Lower bounds from spin-reflection positivity for tetramethyleneethane in the Pariser–Parr–Pople model

The molecule is C₆H₈, with the SMILES [CH2]C(=C)C([CH2])=C. Its six carbons, numbered in that order, have one π orbital each, and the five bonds are 1–2–3, 4–5, 2–4 and 4–6. The Hamiltonian is H = −t Σ hᵢⱼ + U Σ nᵢ↑nᵢ↓ + Σ Vᵢⱼ(nᵢ − 1)(nⱼ − 1), where hᵢⱼ = Σσ (c†ᵢσ cⱼσ + h.c.) hops along a bond. Here t = 2.4 eV and U = 8 eV. The geometry is idealized as flat, with bonds of 1.4 Å and 120° angles; 1–2–4–5 is trans. The last sum has each pair of atoms once. At r Å apart, Vᵢⱼ is the screened form U/(2√(1 + 0.6117r²)) rounded to 0.01 eV, which at the shortest distances gives 2.70 eV at 1.40 Å, 1.87 eV at 2.42 Å and 1.66 eV at 2.80 Å.

E(M) is the lowest energy of this finite lattice model with six π electrons and Sᶻ = M, that is, with total spin at least M. We certify these energies and the spin gap.

Bounds are rounded outwards (lower ones down, upper ones up), unless marked ≈. Differences and percentages come from the printed numbers, and errors marked < are rounded up.

Atoms 1, 3 and 4 form one sublattice, against three in the other, and we start from half the difference, M = 0. Exchange particles and holes for the down spins, with a sign on one sublattice. A state becomes a 20×20 matrix W, indexed by the occupations a of three up electrons and b of three down holes. H acts as L(W) = TW + WT + D∘W, where T is the spinless hopping, ∘ multiplies entries, and D(a, b) = ½Σᵢⱼ Vᵢⱼ(aᵢ − bᵢ)(aⱼ − bⱼ) with Vᵢᵢ = 8 eV. Moving one electron from atom 1 to 2 costs D = 8 − 2.7 = 5.3 eV. The matrix V has no eigenvalue below 4.67 eV, so the cross term −a·Vb is minus a Gram matrix.

Replacing a Hermitian W by |W| can't raise that term and changes no other, so some lowest state has W₀ ⪰ 0 (Lieb). If W ≻ 0 and L(W) ⪰ eW, then E(0) tr(W₀W) = tr(W₀L(W)) ≥ e tr(W₀W). This matrix form of Barta's bound needs only 20×20 factorizations for 400 amplitudes. The Hückel levels are ±4.800, ±2.400 and 0 (twice) eV. W = 1 has L(W) = 2T, so the lowest three give e ≈ 2×(−7.200) = −14.400 eV. The best determinant found gives −8.35870 eV and a converged Lanczos vector −9.11117 eV. Errors below are measured from the latter, as shares of the correlation energy between the two, 0.75247 eV.

The matrix exp(−βT) is a projected spin-density-wave state, and multiplying its entries by exp(−gD), a Jastrow factor, keeps it positive (β and g are in 1/eV). With tr W² = 1 and δ = 10⁻⁷ added to the diagonal, the largest e and the Rayleigh quotient bracket E(0) (a dash is below −100):

β | g = 0 | g = 0.02 | g = 0.05 | g = 0.07 | g = 0.1
0.2 | [−10.3, −8.0] | [−10.4, −7.7] | [−10.8, −7.2] | [−11.0, −6.7] | [−11.4, −6.1]
0.4 | [−85, −8.71] | [−26, −8.86] | [−9.84, −8.86] | [−9.73, −8.72] | [−10.08, −8.33]
0.5 | [–, −8.55] | [−40, −8.81] | [−11.7, −8.98] | [−9.58, −8.95] | [−9.80, −8.69]
1 | [–, −7.8] | [−75, −8.31] | [−25, −8.78] | [−17.6, −8.95] | [−12.0, −8.96]
2 | [–, −7.5] | [−90, −8.0] | [−34, −8.61] | [−23, −8.82] | [−14.6, −8.91]
5 | [–, −7.5] | [−95, −8.0] | [−35, −8.59] | [−24, −8.81] | [−14.8, −8.91]

The best lower bound here, at β = 0.5 and g = 0.07, errs by 62%, and the best upper bound, at β = 0.5 and g = 0.05, by 17%. Lanczos vectors grown from W = 1 needn't be positive, so δ is tuned for their lower bounds.

steps | least eigenvalue of W | δ | E(0) ≥ | error | E(0) ≤ | error
4 | 0.004 | 0.1 | −9.99 | 117% | −8.838 | 36%
8 | 0.01 | 0.01 | −9.25 | 18% | −9.1091 | 0.28%
12 | 0.01 | 3×10⁻⁴ | −9.1143 | 0.42% | −9.11117 | <0.002%

After 32 Lanczos steps, W's eigenvalues begin 0.666, 0.660, 0.179, 0.176 and 0.108. With δ = 10⁻⁷ it proves −9.11119 ≤ E(0) ≤ −9.11117 eV, in 0.01 s. Other sectors go the same way.

M | size of W | free electrons | E(M) ≥ | E(M) ≤ | E(M) − E(M − 1)
0 | 20 | −14.400 | −9.1112 | −9.1111 | –
1 | 15 | −14.400 | −9.0050 | −9.0049 | [0.1061, 0.1063]
2 | 6 | −9.600 | −6.1355 | −6.1354 | [2.8694, 2.8696]
3 | 1 | 0.000 | 0.0000 | 0.0000 | [6.1354, 6.1355]

So the ground state is a singlet, and the lowest state of higher spin is 0.1061 to 0.1063 eV above it, against 0.000 eV for free electrons.